Electrons at fillings 1/4, 2/5 and 2/3 of the n = 2 Landau level, in an inversion layer

Spin-polarized electrons on the infinite plane are confined to the n = 2 Landau level, with ν particles per flux quantum. Lengths are in magnetic lengths ℓ, and energies in e²/ℓ. The Coulomb law is averaged over a frozen Fang–Howard profile of density ∝ z² exp(−z/0.6). The pair potential v(r) has the transform v̂(k) = (2π/k)(8 + 5.4k + 1.08k²)/(8(1 + 0.6k)³). The level's form factor is F = 1 − x + (1/8)x², with x = k². We bound ε, the least interaction energy per particle less the uniform mean field, in this projected model.

Bounds are rounded outwards: lower ones and their terms down, and upper ones (the trial states' energies) up. Gaps and percentages come from the printed numbers.

The guiding centres Rⱼ have a structure factor s = ⟨|Σⱼ exp(ik·Rⱼ)|²⟩/N ≥ 0, averaged over angles and without the mean density's peak. Write x = k² and [f] = ∫s f exp(−x/2) dx. A particle has on average aₘ = 2ν − 2(−1)ᵐ + [Lₘ] ≥ 0 partners of relative angular momentum m, with Laguerre's Lₘ(x). The statistics make aₘ = 0 for even m. Pairs of holes can't be negative in number either, so aₘ ≥ 8 − 4/ν for odd m. With U = (1 − x + (1/8)x²)² v̂/(4π), ε = ε₀ + [U]/2, where ε₀ = −½∫U exp(−x/2) dx = −0.22584, rounded down. Since s ≥ 0, any W ≤ U has [W] ≤ [U]. A certificate is a W whose moment the constraints bound from below. Interval arithmetic proves each inequality for all x > 0.

Those are the pair constraints. For three-fermion operators O, ⟨O†O + OO†⟩ ≥ 0 gives matrix conditions on the same unknowns. T2 is for a pair with odd m and a hole with angular momentum j about it, up to some m + j. Its diagonal is aₘ/4 + [ψ] ≥ 1, where ψ = 2(i!/(i + l)!) xˡ Lᵢ⁽ˡ⁾(x)² exp(−x/2), i = min(m, j) and l = |m − j|. T1 is for three particles, up to some total angular momentum, and starts with 3a₁ + a₃ ≥ 16 − 16/(3ν).

ν = 1/4. Use T2 for m = 3 and j = 2, with ψ = (2/3)x(3 − 3x + (1/2)x²)² exp(−x/2). The optimum with pair constraints alone violates it, with a₃/4 + [ψ] = 0.859.
W = 0.0212L₀ + 0.0068L₂ + 0.010225L₃ + 0.015L₄ + 0.0038L₅ + 0.0117ψ = 0.057025 − 0.123275x + 0.165475x²/2 − 0.108225x³/6 + 0.034x⁴/24 − 0.0038x⁵/120 + 0.0117ψ ≤ U

x | 0.5 | 1.2 | 2 | 4.2 | 7.1 | 10 | 15
U | 0.1067 | 0.0001 | 0.0311 | 0.0643 | 0.0016 | 0.3571 | 3.956
W | 0.0219 | 1×10⁻⁶ | 0.0245 | 0.0643 | 0.0012 | 0.3385 | 3.941

So [W] = 0.06965 − 0.11405ν + 0.0073a₃ + 0.0038a₅ + 0.0117(a₃/4 + [ψ] − 1), and ε ≥ −0.22584 + 0.02056 = −0.20528.

ν = 2/5. Use T2 for m = 1 and j = 1, with ψ = 2(1 − x)² exp(−x/2). The optimum with pair constraints alone violates it, with a₁/4 + [ψ] = 0.768.
W = 0.0088L₀ + 0.0054L₁ + 0.0044L₂ + 0.0094L₄ + 0.0024L₅ + 0.0216ψ = 0.0304 − 0.0638x + 0.0848x²/2 − 0.0616x³/6 + 0.0214x⁴/24 − 0.0024x⁵/120 + 0.0216ψ ≤ U

x | 0.5 | 1.2 | 2 | 4 | 5.7 | 10 | 14.6
U | 0.1067 | 0.0001 | 0.0311 | 0.0679 | 0.0201 | 0.3571 | 3.462
W | 0.0163 | −0.0001 | 0.0198 | 0.0569 | 0.0191 | 0.3060 | 3.438

So [W] = 0.0512 − 0.0608ν + 0.0024a₅ + 0.0216(a₁/4 + [ψ] − 1), and ε ≥ −0.22584 + 0.01344 = −0.21240.

ν = 2/3. Use T2 for m = 1 and j = 1, with ψ = 2(1 − x)² exp(−x/2). The optimum with pair constraints alone violates it, with a₁/4 + [ψ] = 0.951.
W = 0.00906L₀ + 0.0054925L₁ + 0.00452L₂ + 0.00947L₄ + 0.00247L₅ + 0.02197ψ = 0.0310125 − 0.0647625x + 0.08604x²/2 − 0.06258x³/6 + 0.02182x⁴/24 − 0.00247x⁵/120 + 0.02197ψ ≤ U

x | 0.5 | 1.2 | 2 | 4 | 5.7 | 10 | 14.1
U | 0.1067 | 0.0001 | 0.0311 | 0.0679 | 0.0201 | 0.3571 | 2.905
W | 0.0167 | 0.00002 | 0.0202 | 0.0580 | 0.0200 | 0.3127 | 2.904

So [W] = 0.015735 + 0.00247(a₅ − 2) + 0.02197(a₁/4 + [ψ] − 1), and ε ≥ −0.22584 + 0.00786 = −0.21798.

Upper bounds come from Hartree–Fock states. Uniform occupation gives νε₀, and each density wave adds its direct energy less its exchange.

State | ν = 1/4 | ν = 2/5 | ν = 2/3
uniform occupation | −0.0564 | −0.0903 | −0.1505
stripes | −0.1776 (period 6.2) | −0.1927 (period 6.2) | −0.2064 (period 6.2)
triangular Wigner crystal | −0.1840 | −0.1861 | −0.2046 (of holes)
triangular crystal of 2-particle bubbles | −0.1895 | −0.1948 | −0.2102 (of holes)
triangular crystal of 3-particle bubbles | −0.1699 | −0.1966 | −0.2081 (of holes)
triangular crystal of 4-particle bubbles | −0.1393 | −0.1893 | −0.2004 (of holes)

Optimized lower bounds follow, first from the pair constraints up to a given m, and last with one group of them left out.

Constraints | ν = 1/4 | ν = 2/5 | ν = 2/3 | Time
s ≥ 0 alone | −0.2259 | −0.2259 | −0.2259 | –
m ≤ 1 | −0.2259 | −0.2259 | −0.2259 | 0.1 s
m ≤ 3 | −0.2259 | −0.2259 | −0.2259 | 0.1 s
m ≤ 5 | −0.2075 | −0.2142 | −0.2188 | 0.1 s
m ≤ 7 | −0.2048 | −0.2141 | −0.2182 | 0.07 s
m ≤ 11 | −0.2047 | −0.2139 | −0.2181 | 0.1 s
m ≤ 15 | −0.2046 | −0.2139 | −0.2181 | 0.2 s
m ≤ 19 | −0.2046 | −0.2139 | −0.2181 | 0.2 s
pairs and T1 to 15 | −0.2046 | −0.2116 | −0.2181 | 0.3 s
pairs and T2 to 4 | −0.2046 | −0.2114 | −0.2175 | 0.2 s
pairs and T2 to 10 | −0.2036 | −0.2098 | −0.2168 | 0.9 s
pairs and T1 to 15 and T2 to 16 | −0.2032 | −0.2085 | −0.2162 | 1.6 s
m ≤ 19 without the statistics' zeros | −0.2046 | −0.2140 | −0.2182 | –
m ≤ 19 without aₘ ≥ 0 | −0.2121 | −0.2149 | −0.2181 | –
m ≤ 19 without hole pairs | – | – | −0.2198 | –

With gaps relative to the best trial state's gain over uniform occupation:
At ν = 1/4, −0.2032 ≤ ε ≤ −0.1895 (10%); T1 and T2 close 9.3% of the gap that pairs leave.
At ν = 2/5, −0.2085 ≤ ε ≤ −0.1966 (11%); T1 and T2 close 31% of the gap that pairs leave.
At ν = 2/3, −0.2162 ≤ ε ≤ −0.2102 (10%); T1 and T2 close 24% of the gap that pairs leave.

The first amplitudes at the relaxations' optima are uncertified, and 0 means under 0.0005.

m | 1 | 3 | 5 | 7
pseudopotential Vₘ | 0.312 | 0.270 | 0.228 | 0.192
ν = 1/4: aₘ with pair constraints | 0.57 | 0 | 0 | 0
with T1 and T2 | 0.62 | 0 | 0 | 1.10
in the best trial state | 1.00 | 0.05 | 0.28 | 0.75
ν = 2/5: aₘ with pair constraints | 1.75 | 0 | 0 | 4.06
with T1 and T2 | 1.48 | 0.55 | 0.68 | 2.41
in the best trial state | 1.54 | 0.87 | 1.00 | 1.50
ν = 2/3: aₘ with pair constraints | 2.64 | 2.00 | 2.00 | 2.70
with T1 and T2 | 2.60 | 2.08 | 2.15 | 3.12
in the best trial state | 2.52 | 2.19 | 2.54 | 2.81